Bound states of a waveguide link with two leads

· · · · · A → ·
· · · B · C · ·
· · · D E F G ·
H I J K L M N O
· P · · · Q · ↓

The lettered columns are 2, 2, 1, 2, 1, 2, 1 and 2 wide, and the rows, from the top, 2, 2, 1, 2 and 1 high. Each arrow continues its row or column to infinity. With hard walls, bound the eigenvalues λₙ of −∇² below the continuum.

Bounds are rounded outwards (lower ones down, upper ones up). Gaps and binding energies come from the printed numbers.

The leads are 2 wide, so the continuum's edge is π²/4 = 2.467401. Hersch's method gives each shared border its own number p, and adds p∫ψ² over that border to the energy on one side and −p∫ψ² on the other, which changes nothing in total. Each piece then separates into intervals with these Robin coefficients at their ends (∞ at walls), and λ₁ is at least the lowest piece's level. The table gives each interval's two coefficients and its ground state, with rounded constants and coordinates measured within the piece, and adds up the exact levels, each rounded down.

piece | x ends: ground state | y ends: ground state | level ≥
A | (∞, 1.24): sin(1.19x) | (−0.78, ∞): sinh(0.686(2−y)) | 1.412 − 0.471 = 0.941
B | (∞, ∞): sin(πx/2) | (−1.25, ∞): sinh(1.23(2−y)) | 2.467 − 1.518 = 0.949
C | (∞, ∞): sin(πx/2) | (−1.23, 0.78): cosh(1.23(2−y) + 0.74) | 2.467 − 1.523 = 0.944
D | (∞, 0.06): sin(0.822x) | (−0.41, 1.25): sin(0.505(1−y) + 0.38) | 0.675 + 0.254 = 0.929
E | (−0.06, −0.49): cosh(0.795x − 0.076) | (−0.41, ∞): sin(1.26(1−y)) | −0.632 + 1.575 = 0.943
F | (0.49, 0.86): cos(0.729x − 0.59) | (−0.31, 1.23): sin(0.640(1−y) + 0.48) | 0.532 + 0.409 = 0.941
G | (−0.86, ∞): sin(0.639(1−x)) | (−0.81, ∞): sin(0.741(1−y)) | 0.408 + 0.548 = 0.956
H | (∞, −1.25): sinh(1.23x) | (∞, ∞): sin(πy/2) | −1.518 + 2.467 = 0.949
I | (1.25, −0.76): sinh(0.740x + 0.68) | (1.46, ∞): sin(1.22(2−y)) | −0.548 + 1.493 = 0.945
J | (0.76, −1.19): cosh(1.24x + 0.71) | (∞, ∞): sin(πy/2) | −1.535 + 2.467 = 0.932
K | (1.19, −0.38): sinh(0.175x + 0.15) | (∞, 0.41): sin(0.983y) | −0.031 + 0.966 = 0.935
L | (0.38, −0.3): sinh(0.182x + 0.52) | (∞, 0.41): sin(0.983y) | −0.034 + 0.966 = 0.932
M | (0.3, 0.6): cos(0.614x − 0.45) | (1.46, 0.31): sin(0.746y + 0.47) | 0.377 + 0.556 = 0.933
N | (−0.6, 0.78): sinh(0.522(1−x) + 0.81) | (∞, 0.81): sin(1.10y) | −0.272 + 1.214 = 0.942
O | (−0.78, ∞): sinh(0.686(2−x)) | (1.24, ∞): sin(1.19(2−y)) | −0.471 + 1.412 = 0.941
P | (∞, ∞): sin(πx/2) | (∞, −1.46): sinh(1.23y) | 2.467 − 1.514 = 0.953
Q | (∞, ∞): sin(πx/2) | (∞, −1.46): sinh(1.23y) | 2.467 − 1.514 = 0.953

The leads at A and O, with p = −1.24, have π²/4 − 1.24² ≥ 0.929. So λ₁ ≥ 0.929.

Cutting off a lead 1.5 widths down with a Robin wall of coefficient κ leaves a tail that costs at least its threshold minus κ². So λₙ is at least the smaller of that and the cut region's n-th level, which finite elements bound by Lehmann–Goerisch. The same functions, with tails that decay at the rate κ, give upper bounds. Binding is the edge minus the upper bound.

n | κ | lower | upper | binding/edge | gap/binding
1 | 1.196 | 1.03539 | 1.03541 | 58.0% | 0.0014%
2 | 0.9109 | 1.63732 | 1.63736 | 33.6% | 0.0048%
3 | 0.5789 | 2.13206 | 2.13211 | 13.6% | 0.015%
4 | 0.4333 | 2.27954 | 2.27959 | 7.61% | 0.027%
5 | 0.3475 | 2.34651 | 2.34657 | 4.90% | 0.050%

Neumann cuts at the arrows' tails leave level 6 at or above 2.872, so exactly five levels lie below the edge. The maps give the trial probabilities in percent (uncertified), with the sign of ψ, or ± where both signs matter.

n = 1, with under 1% in the leads:
 ·  ·  ·  ·  · <1  ·  ·
 ·  ·  ·  1  ·  2  ·  ·
 ·  ·  ·  4  4 14  1  ·
<1 <1 <1 10 15 42  5  1
 · <1  ·  ·  ·  1  ·  ·

n = 2, with under 1% in the leads:
  ·   ·   ·   ·   ·  <1   ·   ·
  ·   ·   ·  +3   ·  −1   ·   ·
  ·   ·   · +14  +2  −5  −1   ·
 <1  +2  +3 +36  +7 −15  −8  −3
  ·  <1   ·   ·   ·  <1   ·   ·

n = 3, with 1% in the leads:
  ·   ·   ·   ·   ·  <1   ·   ·
  ·   ·   ·  <1   ·  <1   ·   ·
  ·   ·   ·  <1  −1  <1  <1   ·
+10 +63  +9  ±2  −2  ±1  +2  +3
  ·  +6   ·   ·   ·  <1   ·   ·

n = 4, with 25% in the leads:
  ·   ·   ·   ·   · +30   ·   ·
  ·   ·   ·  <1   · +17   ·   ·
  ·   ·   ·  −1  <1  +4  <1   ·
 <1  +2  <1  −1  <1  ±2  −5 −13
  ·  <1   ·   ·   ·  <1   ·   ·

n = 5, with 33% in the leads:
  ·   ·   ·   ·   · +16   ·   ·
  ·   ·   ·  +1   ·  +4   ·   ·
  ·   ·   ·  +2  <1  −1  <1   ·
 −1  −3  <1  +3  −1  −5  +5 +25
  ·  <1   ·   ·   ·  <1   ·   ·